Seven pairs in 14 evenly spaced levels, with repulsive pairing

A grain has 14 twofold levels at ε₁, …, ε₁₄ = 0, 1, …, 13. With b_i† creating a pair in level i and n_i = b_i†b_i = 0 or 1, H = Σ 2ε_i n_i − Σ G_ij b_i†b_j, where G_ij = −1 for all i and j. Bound the lowest energy E of 14 electrons that are all paired (3,432 states).

After allowing for any numerical error, bounds are rounded outwards (lower ones down, upper ones up). Gaps come from the printed numbers.

The best single filling of seven levels gives E ≤ 42 + 7 = 49. Second-order perturbation theory lowers that by 1²/2 + 1²/4 + 1²/4 + 1²/6 + … (49 terms) ≈ 4.611, to 44.389, which the bounds below show to be under E. ⟨H⟩ is linear in the positive matrix P_ij = ⟨b_i†b_j⟩ of trace 7, and a single pair's energies are ≥ 0.36, 2.42, 4.47, 6.51, …, so E ≥ 7·0.36 = 2.52. Yang's cap of 7·8/14 = 4 on P's eigenvalues gives E ≥ 4·0.36 + 3·2.42 ≥ 8.70.

Projected BCS gives E ≤ 46.946 and diagonalization gives E ≤ 46.819, a gain of 2.181 on the single filling, and gaps are shares of that. Minimizing ⟨H⟩ under more and more conditions that every state obeys (⪰ 0 marks a Gram matrix) gives lower bounds:
(1) P ⪰ 0, ⟨n_i⟩ ≤ 1 and Σ⟨n_i⟩ = 7 (105 moments, 30 ms): E ≥ 41.999, gap 221%. This optimum has |P(6,7)| = 0.27, above √((1 − ⟨n₆⟩)(1 − ⟨n₇⟩)) = √((1 − 1.00)(1 − 1.00)), which (2) forbids.
(2) Holes, ⟨b_i b_j†⟩ ⪰ 0 (105 moments, 40 ms): E ≥ 46.789, gap 1.4%.
(3) Positive density matrices for all 91 sets of two levels (196 moments, 0.3 s): E ≥ 46.789, no gain to these digits.
(4) ⟨n_i n_j⟩ ⪰ 0 and Σ_j ⟨n_i n_j⟩ = 7⟨n_i⟩ (196 moments, 0.3 s): E ≥ 46.789, no gain to these digits. This optimum violates (5), with the eigenvalue −0.0021 at k = 7.
(5) The 28 matrices ⟨m b_i†b_j + (1 − m) b_j b_i†⟩ ⪰ 0, with m = n_k or 1 − n_k and i, j ≠ k (196 moments, 0.4 s): E ≥ 46.789, no gain to these digits.
(6) Both halves of (5) separately, with Σ_(k≠i,j) ⟨n_k b_i†b_j⟩ = 6 P_ij for i ≠ j (1,288 moments, 2 s): E ≥ 46.800, gap 0.87%.
At (5), dropping (2) gives 46.672, (3) gives 46.789 and (4) gives 46.789.

Some of the moments at some of these optima (uncertified), beside the trial states':
optimum | (1) | (2) | (4) | (6) | projected BCS | diagonalization
⟨n₁⟩ | 1.00 | 0.99 | 0.99 | 0.99 | 0.99 | 0.99
⟨n₄⟩ | 1.00 | 0.99 | 0.99 | 0.99 | 0.99 | 0.99
⟨n₅⟩ | 1.00 | 0.98 | 0.98 | 0.98 | 0.98 | 0.98
⟨n₆⟩ | 1.00 | 0.97 | 0.97 | 0.97 | 0.98 | 0.97
⟨n₇⟩ | 1.00 | 0.95 | 0.95 | 0.95 | 0.97 | 0.95
⟨n₈⟩ | 0.00 | 0.05 | 0.05 | 0.05 | 0.03 | 0.05
⟨n₉⟩ | 0.00 | 0.03 | 0.03 | 0.03 | 0.02 | 0.03
⟨n₁₀⟩ | 0.00 | 0.02 | 0.02 | 0.02 | 0.02 | 0.02
⟨n₁₁⟩ | 0.00 | 0.01 | 0.01 | 0.01 | 0.01 | 0.01
⟨n₁₄⟩ | 0.00 | 0.01 | 0.01 | 0.01 | 0.01 | 0.01
P(7,1) | −0.16 | 0.02 | 0.02 | 0.02 | 0.01 | 0.02
P(7,6) | −0.27 | 0.04 | 0.04 | 0.04 | 0.02 | 0.03
P(7,8) | 0.00 | −0.18 | −0.18 | −0.18 | −0.09 | −0.18
P(7,9) | 0.00 | −0.10 | −0.10 | −0.10 | −0.07 | −0.09
P(7,14) | 0.00 | −0.03 | −0.03 | −0.03 | −0.04 | −0.03
P's top eigenvalue | 1.27 | 1.20 | 1.20 | 1.20 | 1.16 | 1.19

So E is 46.800 to 46.819, with the lower bound from step (6), whose own certificate isn't printed. Other sectors are bounded by separate runs of step (6) and of the trial states. With levels 7 and 8 blocked by single electrons (energy 6 + 7) and six pairs in the rest, the total is 47.487 to 47.496. Breaking that pair changes the energy by 0.668 to 0.696, against 1 without interaction. With levels 6 and 8 blocked by single electrons (energy 5 + 7) and six pairs in the rest, the total is 48.433 to 48.444. Breaking that pair changes the energy by 1.614 to 1.644, against 2 without interaction.